Weighted Anderson clusters for the spin-½ Heisenberg orthogonal-dimer chain

Each cell n ∈ ℤ has spins aₙ, bₙ, cₙ and dₙ of length ½ (ħ = 1), and

H = Σₙ [aₙ·bₙ + aₙ·cₙ + bₙ·dₙ + cₙ·dₙ + 0.5 (bₙ·cₙ + dₙ·aₙ₊₁)].

Bound the ground-state energy per cell, e, by sharing each coupling among its copies in a finite cluster, equally and then optimally.

Gaps come from the printed, rounded bounds.

If the translates of K add up to H, then e is at least K's lowest level. All bounds are verified and rounded outwards. On the consecutive sites a₁, b₁, c₁, d₁, a₂ (written a₁…a₂), equal shares give

K = a₁·b₁ + a₁·c₁ + b₁·d₁ + c₁·d₁ + (1/2) (b₁·c₁ + d₁·a₂).

The sectors of K begin at −1.9215 for total spin ½ (5 multiplets), −0.835 for 3/2 (4) and 1.25 for 5/2 (1). The lowest is a root of 64λ³ + 176λ² + 92λ − 19. So e ≥ −1.922.

On a₁…a₃, equal shares give

K = (1/2) (a₁·b₁ + a₂·b₂ + a₁·c₁ + a₂·c₂ + b₁·d₁ + b₂·d₂ + c₁·d₁ + c₂·d₂) + (1/4) (b₁·c₁ + b₂·c₂ + d₁·a₂ + d₂·a₃).

The sectors of K begin at −1.909 for total spin ½ (42 multiplets), −1.448 for 3/2 (48), −0.850 for 5/2 (27), 0.148 for 7/2 (8) and 1.25 for 9/2 (1). So e ≥ −1.909.

The lowest multiplet has ⟨a₁·b₁⟩ = −0.500 and ⟨a₂·b₂⟩ = −0.492; ⟨a₁·c₁⟩ = −0.500 and ⟨a₂·c₂⟩ = −0.492; ⟨b₁·d₁⟩ = −0.494 and ⟨b₂·d₂⟩ = −0.476; ⟨c₁·d₁⟩ = −0.494 and ⟨c₂·d₂⟩ = −0.476; ⟨d₁·a₂⟩ = −0.09 and ⟨d₂·a₃⟩ = −0.20. To first order, moving part of a positive coupling to a copy with a higher mean raises the level. Optimizing and rounding gives

K = 0.05 a₁·b₁ + 0.95 a₂·b₂ + 0.05 a₁·c₁ + 0.95 a₂·c₂ + 0.35 b₁·d₁ + 0.65 b₂·d₂ + 0.35 c₁·d₁ + 0.65 c₂·d₂ + 0.25 b₁·c₁ + 0.25 b₂·c₂ + 0.35 d₁·a₂ + 0.15 d₂·a₃.

The sectors of K begin at −1.8970 for total spin ½, −1.830 for 3/2, −1.325 for 5/2, −0.504 for 7/2 and 1.25 for 9/2. So e ≥ −1.8970. This cluster's −1.8967 in the table below uses the shares before rounding.

Matrix-product states of bond dimension χ give e ≤ −1.611 (χ = 2), −1.89481 (χ = 4), −1.89548 (χ = 8) and −1.89549 (χ = 16 to 48). For 14 of the 34 clusters tried, picked by their results, the table has the lower bound with equal shares, that level's total spin, and the bound with optimized shares. A gap is the distance to −1.89549 as a fraction of |e| ≈ 1.89549.

cluster | spins | states | equal shares | total spin | gap | optimized | gap | time
a₁…a₂ | 5 | 32 | −1.922 | ½ | 1.4% | −1.922 | 1.4% | 0.02 s
d₁…a₃ | 6 | 64 | −1.9009 | 1 | 0.29% | −1.9009 | 0.29% | 0.02 s
a₁…c₂ | 7 | 128 | −1.9045 | ½ | 0.48% | −1.9009 | 0.29% | 0.04 s
b₁…a₃ | 8 | 256 | −1.912 | 0 | 0.87% | −1.9009 | 0.29% | 0.05 s
a₁…a₃ | 9 | 512 | −1.909 | ½ | 0.71% | −1.8967 | 0.064% | 0.1 s
b₁…b₃ | 9 | 512 | −2.065 | ½ | 8.9% | −1.8994 | 0.21% | 0.1 s
c₁…c₃ | 9 | 512 | −2.065 | ½ | 8.9% | −1.8994 | 0.21% | 0.1 s
d₁…d₃ | 9 | 512 | −1.909 | ½ | 0.71% | −1.8967 | 0.064% | 0.09 s
b₁…c₃ | 10 | 1024 | −1.8973 | 1 | 0.095% | −1.8965 | 0.053% | 0.09 s
a₁…c₃ | 11 | 2048 | −1.9006 | ½ | 0.27% | −1.89602 | 0.028% | 0.2 s
b₁…a₄ | 12 | 4096 | −1.9013 | 1 | 0.31% | −1.89580 | 0.016% | 0.5 s
a₁…a₄ | 13 | 8192 | −1.9043 | ½ | 0.46% | −1.89573 | 0.013% | 0.6 s
b₁…c₄ | 14 | 16384 | −1.89628 | 0 | 0.042% | −1.89577 | 0.015% | 3 s
d₁…a₅ | 14 | 16384 | −1.8994 | 1 | 0.21% | −1.89564 | 0.0079% | 1 s

So −1.89564 ≤ e ≤ −1.89549. The lower bound comes from the row d₁…a₅, whose shares are listed below. Optimized, a₁…c₃ already beats the −1.89628 of 14 spins with equal shares. The cluster c₁…c₃, which cuts a₁·c₁, b₁·d₁, b₁·c₁ on the left and b₃·d₃, c₃·d₃ on the right, leaves an optimized gap of 0.00391, which is 3.2 times the 0.00121 of a₁…a₃, which cuts d₀·a₁ on the left and a₃·b₃, a₃·c₃ on the right. On a₁…c₃ optimizing gains 0.00458. With the rest kept equal, reweighting aₙ·bₙ, aₙ·cₙ, bₙ·dₙ and cₙ·dₙ alone recovers over 99.9% of the unrounded gain; bₙ·cₙ and dₙ·aₙ₊₁ alone, under 0.1%.

On d₁…a₅, the rounded shares below, listed from left to right, prove e ≥ −1.89564. At the optimum, some state of the lowest level gives all copies of a term one mean. The means are uncertified.

term | copies' means at equal shares | new shares | common mean at the optimum | trial state
aₙ·bₙ | −0.49, −0.50, −0.50 | 0.16, 0.51, 0.33 | −0.494 | −0.494
aₙ·cₙ | −0.49, −0.50, −0.50 | 0.16, 0.51, 0.33 | −0.494 | −0.494
bₙ·dₙ | −0.50, −0.50, −0.49 | 0.33, 0.51, 0.16 | −0.494 | −0.494
cₙ·dₙ | −0.50, −0.50, −0.49 | 0.33, 0.51, 0.16 | −0.494 | −0.494
bₙ·cₙ | 0.25, 0.25, 0.25 | 0.17, 0.16, 0.17 | 0.250 | 0.250
dₙ·aₙ₊₁ | −0.14, −0.06, −0.06, −0.14 | 0.04, 0.21, 0.21, 0.04 | −0.086 | −0.086

Periodic rings have the uncertified energies per cell −1.9009 for 2 cells (below [−1.89564, −1.89549]), −1.8951 for 3 (above) and −1.895524 for 4 (inside).